Temple's bound by hand for the lowest S level of charges −3, −1, +13 with masses 1, 1, ∞

Particles 1, 2 and 3 have charges −3, −1, +13 and masses 1, 1, ∞, and move in continuous space. With ħ = 1,
H = p₁²/2 + p₂²/2 − 39/r₁ − 13/r₂ + 3/r₁₂,
where r₁ and r₂ are measured from particle 3.
The S sector has L = 0 and even parity. Its continuum starts at E∞ = −760.5, the 1s energy of the pair (1, 3). Enclose its lowest level E₁ with a single exponential, relative to the binding energy B = E∞ − E₁.

Bounds are rounded outwards (lower ones down, upper ones up). Gaps and the final percentages come from the printed numbers.

The next level. Removing the positive term 3/r₁₂ lowers the first levels to −845 (1s1s), −781.625 (1s2s) and −769.888… (1s3s). On 1s1s and 1s2s, r₁₂ has the matrix D ≈ [0.1232, −0.04144; −0.04144, 0.4636], and by Cauchy–Schwarz 1/r₁₂ is at least the operator that is D⁻¹ on them and 0 elsewhere (Bazley's projection). Adding 3D⁻¹ to their energies gives [−819.895, 2.244; 2.244, −774.953], with eigenvalues −820.01 and −774.84. 1s3s and the higher states stay put, so, rounding down, E₂ ≥ −774.9. With no level in between, (H − E₁)(H + 774.9) ≥ 0, which is Temple's E₁ ≥ ⟨H⟩ − σ²/(−774.9 − ⟨H⟩) for a state with ⟨H⟩ < −774.9 and variance σ².

An uncorrelated function. Take φ = exp(−39r₁ − 11r₂), with θᵢ the angle at particle i:
Hφ/φ = −821 − 2/r₂ + 3/r₁₂.
Here ⟨1/r₂⟩ = 11 and ⟨1/r₁₂⟩ = 10.052328, so ⟨H⟩ ≈ −821.000 − 22.000 + 30.157 = −812.843, which rounds up to −812.84. Also ⟨1/r₁₂²⟩ ≈ 183.38, ⟨1/r₂²⟩ = 242 and ⟨1/(r₂r₁₂)⟩ = 167.9964. The covariances of 1/r₂ and 1/r₁₂ are
[121, 57.4; 57.4, 82.3].
Weighted by the coefficients in Hφ/φ, the diagonal gives 484 + 741 and the cross terms −689, so σ² ≈ 536. Subtracting 536/37.94 gives −826.97 ≤ E₁ ≤ −812.84.

A correlated function. Take φ = exp(−39r₁ − 12r₂ + 0.6r₁₂):
Hφ/φ = −832.86 − 1/r₂ + 1.8/r₁₂ + 23.4 cos θ₁ + 7.2 cos θ₂.
Here ⟨1/r₂⟩ ≈ 11.455, ⟨1/r₁₂⟩ ≈ 10.309, ⟨cos θ₁⟩ ≈ 0.27971 and ⟨cos θ₂⟩ ≈ 0.90905, so ⟨H⟩ ≈ −832.860 − 11.455 + 18.556 + 6.545 + 6.545 = −812.669, which rounds up to −812.66. The covariances of 1/r₂, 1/r₁₂, cos θ₁ and cos θ₂ are
[133, 60.0, 1.54, −1.17; 60.0, 85.1, −0.272, −0.883; 1.54, −0.272, 0.310, −0.0226; −1.17, −0.883, −0.0226, 0.0402].
Weighted by the coefficients in Hφ/φ, the diagonal gives 133 + 276 + 170 + 2 and the cross terms −325, so σ² ≈ 256. Subtracting 256/37.76 gives −819.44 ≤ E₁ ≤ −812.66.

For scale, a separate calculation with 91 Hylleraas terms gives −813.1016 ≤ E₁ ≤ −813.0969, whose upper end gives B ≈ 52.6. These are several choices of exp(−αr₁ − βr₂ + γr₁₂), some tuned on a coarse grid:
choice | α, β, γ | E₁ ≤ | σ² | E₁ ≥ | gap/B
hydrogenic | 39, 13, 0 | −810.26 | 956.5 | −837.4 | 0.52
tuned for ⟨H⟩ at γ = 0 | 39, 10.5, 0 | −812.90 | 569 | −827.88 | 0.28
tuned for Temple at γ = 0 | 39, 11, 0 | −812.84 | 536 | −826.97 | 0.27
tuned for ⟨H⟩ | 39, 11, 0.4 | −813.001 | 320.4 | −821.42 | 0.16
tuned for Temple | 39, 12, 0.6 | −812.66 | 256 | −819.44 | 0.13
exact cusps | 39, 13, 1.5 | −811.85 | 1010 | −839.2 | 0.52

One more term, ψ = (1 + t f) exp(−39r₁ − 12r₂ + 0.6r₁₂), with t chosen for the lower bound:
f | t | E₁ ≤ | σ² | E₁ ≥ | gap/B
r₁₂² | −0.9 | −812.47 | 213 | −818.14 | 0.11
r₁r₂ cos θ₃ | 2.3 | −812.71 | 186.42 | −817.65 | 0.094
r₂² | 5.5 | −812.80 | 219.3 | −818.59 | 0.11
The table leaves out f = r₁₂, (r₁ − r₂)², r₁r₂, r₁, r₂ and (r₁₂ − r₂), each of which removes under 3% of the lower bound's error. For f = r₁r₂ cos θ₃, in Lehmann's form, E₁ ≥ −774.9 + ‖(H + 774.9)ψ‖²/⟨ψ|H + 774.9|ψ⟩ ≈ −774.9 − (1682 − 56.70t + 12.20t²)/(37.77 + 0.04353t − 0.01187t²), which at t = 2.3 is at least −817.65.

Measured from −813.0969, that function's upper bound is 0.74% of B higher and its lower bound 8.7% lower, against 61% without repulsion. Bazley's small matrix itself gives E₁ ≥ −820.1, which is 13% lower.